Choosing moments to bound the energy of a C₁₃H₁₃ anion with one hexagon in the Hubbard model

The neutral parent is C₁₃H₁₃, with the SMILES [CH2]C(=C)c1cccc(C=CC=C)c1. Its 13 carbons, numbered in that order, have one π orbital each, and the 13 bonds are 1–2–3, 4–5–…–12, 2–4, 4–13 and 8–13. The Hamiltonian is H = −t Σ hᵢⱼ + U Σ nᵢ↑nᵢ↓, where hᵢⱼ = Σσ (c†ᵢσ cⱼσ + h.c.) hops along a bond. Here t = 1 and U = 3, so energies are in units of t.

E₀ is the lowest energy of this finite lattice model with 14 π electrons. Which of nine families of constraints raise a lower bound on it most cheaply?

Bounds are rounded outwards (lower ones down, upper ones up), and in the table of candidates, shares between 1.5% and 2% are rounded down. Unless stated otherwise, gaps and percentages come from the printed numbers.

The Hückel levels are ±2.267, ±1.821, ±1.520, ±1.152, ±0.829, ±0.472 and 0, so 14 free electrons close a shell below a gap of 0.472, at a total of −16.12. With the interaction, the best determinant found, which breaks spin symmetry with |n↑ − n↓| up to 0.81, gives E₀ ≤ −5.400, and a matrix-product state of bond dimension 200 gives E₀ ≤ −6.648. Their difference, 1.248, serves as the correlation energy.

A ground state makes the matrix ⟨A†B⟩ positive semidefinite for A, B in any list of operators, and has ⟨A†(Σnᵢ − 14)⟩ = 0, so the least ⟨H⟩ under these conditions is a lower bound. The first list has 1, cᵢσ, nᵢ, nᵢ↑nᵢ↓, cᵢ↑cᵢ↓, the spins Sᵢ and their adjoints. Averaging over spin rotations and the symmetry (1↔3) leaves 492 unknown moments, and the bound is −13.121. No state has the optimal moments found. They make atom 2 empty, single and double with probabilities p₀ = 0.000, p₁ = 1.000 and p₂ = 0.000, for which Cauchy–Schwarz limits √(⟨h₁₂⟩² + ⟨h₂₃⟩² + ⟨h₂₄⟩²) to √(8p₁)(√p₀ + √p₂) = 0.00, yet they have √(1.323² + 1.323² + 0.698²) = 2.00.

At atom 2 the equations of motion are
  [c₂↑, H] = −c₁↑ − c₃↑ − c₄↑ + 3n₂↓c₂↑,
  [n₂↓c₂↑, H] = 3n₂↓c₂↑ − (n₂↓c₁↑ − S⁻₂c₁↓ + c†₁↓c₂↑c₂↓) − (n₂↓c₃↑ − S⁻₂c₃↓ + c†₃↓c₂↑c₂↓) − (n₂↓c₄↑ − S⁻₂c₄↓ + c†₄↓c₂↑c₂↓).
They suggest some of these nine candidates, each taken together with adjoints, spin-rotated images and i ↔ j:
- Hubbard operators: nᵢ↓cᵢ↑ on the 13 atoms
- bond hops: c†ᵢσ cⱼσ′ on the 13 bonds
- spin-dressed electrons: Sᶻᵢcⱼ↑ + S⁻ᵢcⱼ↓ on the 13 bonds
- charge-dressed electrons: nᵢcⱼ↑ on the 13 bonds
- spin-3/2 operators: S⁺ᵢcⱼ↓ on the 13 bonds
- distant charge dressings: nᵢcₖ↑ on the 16 pairs i, k two bonds apart
- distant pairs: cᵢσ cₖσ′ on the 16 pairs i, k two bonds apart
- two-site density matrices: ρ ⪰ 0 on the 13 bonds
- stationarity conditions: ⟨[H, A†B]⟩ = 0, true of any eigenstate, for A and B of the form cᵢ↑ or nᵢ↓cᵢ↑

Each round tries every candidate left. The table gives the share of the remaining gap that it closes, and in brackets the moments that it adds. Of those that close at least 2% and a third of the round's largest share, the best per added moment is kept. A row ends when its family is kept. We stop after six rounds. Figures for sets whose bounds aren't printed use unrounded values.

candidate | round 1 | round 2 | round 3 | round 4 | round 5 | round 6
Hubbard operators | 80% (200) | 69% (164)
bond hops | 74% (640) | 61% (616) | 7% (616) | 5% (572) | 0.2% (572) | 0.3% (557)
spin-dressed electrons | 0% (531) | 40% (495) | 45% (737)
charge-dressed electrons | 48% (531) | 22% (495) | 12% (737) | 8% (1167) | 7% (1167) | 7% (1167)
spin-3/2 operators | 0% (335) | 7% (311) | 0.2% (311) | 9% (208)
distant charge dressings | 0.1% (696) | 1% (696) | 8% (918) | 1.7% (1517) | 1% (1517) | 1% (1517)
distant pairs | 0% (380) | 5% (380) | 2% (351) | 5% (351) | 0% (351) | 0% (351)
two-site density matrices | 36% (36)
stationarity conditions | 0% (265) | 1% (253) | 4% (190) | 1.9% (190) | 3% (190)

round | added | moments | largest block | seconds for the kept set | E₀ ≥ | gap/correlation energy
1 | two-site density matrices | 528 | 24 | 0.6 | −10.809 | 333%
2 | Hubbard operators | 692 | 24 | 0.8 | −7.936 | 103%
3 | spin-dressed electrons | 1429 | 48 | 2.9 | −7.355 | 57%
4 | spin-3/2 operators | 1637 | 48 | 3.0 | −7.289 | 51%
5 | stationarity conditions | 1827 | 48 | 7.8 | −7.271 | 50%
6 | charge-dressed electrons | 2994 | 72 | 27 | −7.229 | 47%

The spin-dressed electrons work together with the two-site density matrices: they raise the bound by under 0.001 in round 1, but by 1.675 in round 2. Once the Hubbard operators are in, the gain from bond hops falls from 2.550 to 0.096. Leaving one family out of the final set multiplies its gap by 1.02 (two-site density matrices), 2.6 (Hubbard operators), 1.88 (spin-dressed electrons), 1.09 (spin-3/2 operators), 1.03 (stationarity conditions) and 1.07 (charge-dressed electrons).

Here are some uncertified moments of the optima found, beside the symmetry-averaged trial state's. Spin correlations are left out where the energy needn't fix them yet.

moment | round 1 | round 2 | round 6 | trial state
⟨n₁⟩ | 1.309 | 1.049 | 1.089 | 1.315
⟨n₂⟩ | 1.141 | 1.079 | 1.079 | 1.209
⟨n₄⟩ | 1.020 | 1.099 | 1.067 | 1.022
⟨n₅⟩ | 1.030 | 1.087 | 1.083 | 1.034
⟨n₆⟩ | 0.995 | 1.078 | 1.060 | 1.015
⟨n₁↑n₁↓⟩ | 0.325 | 0.094 | 0.138 | 0.336
⟨n₂↑n₂↓⟩ | 0.208 | 0.202 | 0.193 | 0.309
⟨n₄↑n₄↓⟩ | 0.065 | 0.195 | 0.189 | 0.179
⟨n₅↑n₅↓⟩ | 0.082 | 0.166 | 0.177 | 0.166
⟨n₆↑n₆↓⟩ | 0.067 | 0.172 | 0.170 | 0.155
⟨h₁₂⟩ | 1.192 | 1.161 | 1.095 | 1.098
⟨h₂₄⟩ | 1.004 | 0.779 | 0.742 | 0.787
⟨h₄₅⟩ | 1.187 | 1.032 | 1.033 | 1.067
⟨h₄,₁₃⟩ | 1.147 | 1.081 | 1.107 | 1.093
⟨h₅₆⟩ | 1.315 | 1.165 | 1.141 | 1.189
⟨S₁·S₂⟩ | – | – | −0.281 | −0.167
⟨S₂·S₄⟩ | – | – | −0.131 | −0.092
⟨S₄·S₅⟩ | – | – | −0.237 | −0.219
⟨S₄·S₁₃⟩ | – | – | −0.275 | −0.229

The mean occupations per one-electron orbital, each rounded on its own, are:

level | round 1 | round 2 | round 6 | trial state
−2.267 | 1.984 | 1.999 | 1.933 | 1.929
−1.821 | 1.977 | 1.966 | 1.919 | 1.913
−1.520 | 1.970 | 1.914 | 1.895 | 1.889
−1.152 | 1.978 | 1.887 | 1.883 | 1.858
−0.829 | 1.990 | 1.831 | 1.849 | 1.853
−0.472 | 1.965 | 1.683 | 1.758 | 1.738
0.000 | 1.827 | 1.133 | 1.191 | 1.782
0.472 | 0.207 | 0.724 | 0.688 | 0.271
0.829 | 0.045 | 0.382 | 0.341 | 0.280
1.152 | 0.022 | 0.223 | 0.202 | 0.155
1.520 | 0.024 | 0.114 | 0.145 | 0.140
1.821 | 0.007 | 0.083 | 0.120 | 0.112
2.267 | 0.004 | 0.061 | 0.077 | 0.081

With the multipliers checked in interval arithmetic, the families kept give −7.229 ≤ E₀ ≤ −6.648. For other values of U, here is the bracket with the first list and Hubbard operators, and the share of it that one more family closes.

U | 1 | 2 | 4 | 8 | 16
E₀ ≤ | −12.490 | −9.265 | −4.477 | 2.173 | 11.894
E₀ ≥ | −12.755 | −10.163 | −6.028 | 0.160 | 9.808
bond hops | 11% | 6% | 4% | 2% | 1%
spin-dressed electrons | 65% | 47% | 45% | 45% | 48%
charge-dressed electrons | 27% | 13% | 12% | 14% | 30%
spin-3/2 operators | 0% | 0% | 0% | 0% | 0%
distant charge dressings | 18% | 10% | 7% | 6% | 8%
distant pairs | 0.1% | 0% | 0% | 0% | 0%
two-site density matrices | 9% | 2% | 3% | 20% | 47%
stationarity conditions | 1% | 0.3% | 0.3% | 0.4% | 0.4%